Seven particles with a power-law potential: the lowest level of each permutation symmetry

Seven particles of equal mass move in the three-dimensional continuum at zero total momentum, with H = Σpᵢ²/2m + Σv(rᵢⱼ) over 21 pairs and v(r) = √r. Units are ħ = m = 1. Functions of their positions are sorted by Young diagrams, from the symmetric [7] to the antisymmetric [1,1,1,1,1,1,1]. Bound the bottom E of the spectrum for each diagram. Which orderings follow?

Bounds and ranges are rounded outwards (lower ends down, upper ends up). Gaps come from the printed numbers.

Pairs. At zero total momentum H is the sum over pairs of ap² + v with a = 2/7 (Hall–Post), so an even pair is above that operator's lowest even level, and an odd pair above its lowest odd one. These are at least 1.427 and 1.790. On average, even pairs outnumber odd ones by the diagram's content, Σ(column − row).
Stars. H is also half the sum, over each choice of a central particle, of the others moving independently around it in ap² + v with a = 1/6 (Lévy-Leblond). They must fill its levels as if each column of the diagram were one kind of fermion. Let Fₙ be the sum of the lowest n states; labels such as 1p count the levels within a partial wave. A column of length n then contributes [(7 − n)Fₙ + nFₙ₋₁]/2. The lowest states are at or above 1.281 (1s), 1.607 (1p ×3), 1.782 (2s) and 1.857 (1d ×5).
diagram | content | even, odd pairs | pairs: E ≥
[7] | 21 | 21, 0 | 29.96
[6,1] | 14 | 17.5, 3.5 | 31.23
[5,2] | 9 | 15, 6 | 32.14
[5,1,1] | 7 | 14, 7 | 32.50
[4,3] | 6 | 13.5, 7.5 | 32.68
[4,2,1] | 3 | 12, 9 | 33.23
[4,1,1,1] | 0 | 10.5, 10.5 | 33.77
[3,3,1] | 1 | 11, 10 | 33.59
[3,2,2] | −1 | 10, 11 | 33.96
[3,2,1,1] | −3 | 9, 12 | 34.32
[3,1,1,1,1] | −7 | 7, 14 | 35.04
[2,2,2,1] | −6 | 7.5, 13.5 | 34.86
[2,2,1,1,1] | −9 | 6, 15 | 35.41
[2,1,1,1,1,1] | −14 | 3.5, 17.5 | 36.31
[1,1,1,1,1,1,1] | −21 | 0, 21 | 37.59
Stars beat pairs for none of these; for [1,1,1,1,1,1,1] they give 3.5 F₆ ≥ 34.09.

Upper bounds come from one determinant for each column, a product that has exactly that symmetry because the columns fill nested sets of oscillator orbitals, the lowest being exp(−r²/2s), filled in the order x, y, z, xx, xy, xz, yy, …. With Q quanta, their internal kinetic energy is (Q + 9)/2s, and their potential energy is a sum of Talmi integrals Iₖ, the means of v in the densities r²ᵏ exp(−r²/2s). As v is concave in r², any tangent α + λr² lies above it, and that solvable problem bounds E from the same side (envelope theory). The gap to the best lower bound is relative to the trial state's kinetic energy.
diagram | Q | ⟨V⟩ | s | E ≤ | envelope: E ≤ | gap
[7] | 0 | 21I₀ | 0.747 | 30.11 | 31.71 | 2.5%
[6,1] | 1 | (35/2)I₀ + (7/2)I₁ | 0.796 | 31.43 | 33.08 | 3.2%
[5,2] | 2 | (59/4)I₀ + (11/2)I₁ + (3/4)I₂ | 0.842 | 32.68 | 34.36 | 8.3%
[5,1,1] | 2 | 14I₀ + 7I₁ | 0.84 | 32.72 | 34.36 | 3.4%
[4,3] | 3 | (51/4)I₀ + 6I₁ + (9/4)I₂ | 0.886 | 33.86 | 35.58 | 17%
[4,2,1] | 3 | (23/2)I₀ + (17/2)I₁ + I₂ | 0.884 | 33.94 | 35.58 | 10%
[4,1,1,1] | 3 | (21/2)I₀ + (21/2)I₁ | 0.883 | 34.00 | 35.58 | 3.4%
[3,3,1] | 4 | (39/4)I₀ + (17/2)I₁ + (11/4)I₂ | 0.926 | 35.09 | 36.74 | 21%
[3,2,2] | 4 | 9I₀ + 10I₁ + 2I₂ | 0.925 | 35.13 | 36.74 | 17%
[3,2,1,1] | 4 | (33/4)I₀ + (23/2)I₁ + (5/4)I₂ | 0.924 | 35.18 | 36.74 | 12%
[3,1,1,1,1] | 5 | (27/4)I₀ + (109/8)I₁ − 2I₂ + (21/8)I₃ | 0.967 | 36.21 | 37.84 | 16%
[2,2,2,1] | 5 | 6I₀ + (25/2)I₁ + (5/2)I₂ | 0.963 | 36.34 | 37.84 | 20%
[2,2,1,1,1] | 6 | (81/16)I₀ + (231/16)I₁ − (33/16)I₂ + (57/16)I₃ | 1.01 | 37.30 | 38.90 | 25%
[2,1,1,1,1,1] | 7 | (25/8)I₀ + (67/4)I₁ − (35/8)I₂ + (11/2)I₃ | 1.04 | 38.35 | 39.92 | 27%
[1,1,1,1,1,1,1] | 9 | (157/8)I₁ − (31/4)I₂ + (73/8)I₃ | 1.11 | 40.39 | 41.84 | 35%

What follows. The bounds order 80 of the 105 pairs of diagrams, through chains of these steps: [7] is below [6,1]; [6,1] is below [5,2], [5,1,1] and [4,3]; [5,2] and [5,1,1] are below [4,2,1], [4,1,1,1] and [3,3,1]; [4,3] and [4,2,1] are below [3,2,2], [3,2,1,1], [3,1,1,1,1] and [2,2,2,1]; [4,1,1,1] is below [3,2,1,1], [3,1,1,1,1] and [2,2,2,1]; [3,3,1], [3,2,2] and [3,2,1,1] are below [2,2,1,1,1] and [2,1,1,1,1,1]; and more. The step from [7] to [6,1] costs between 1.12 and 1.47.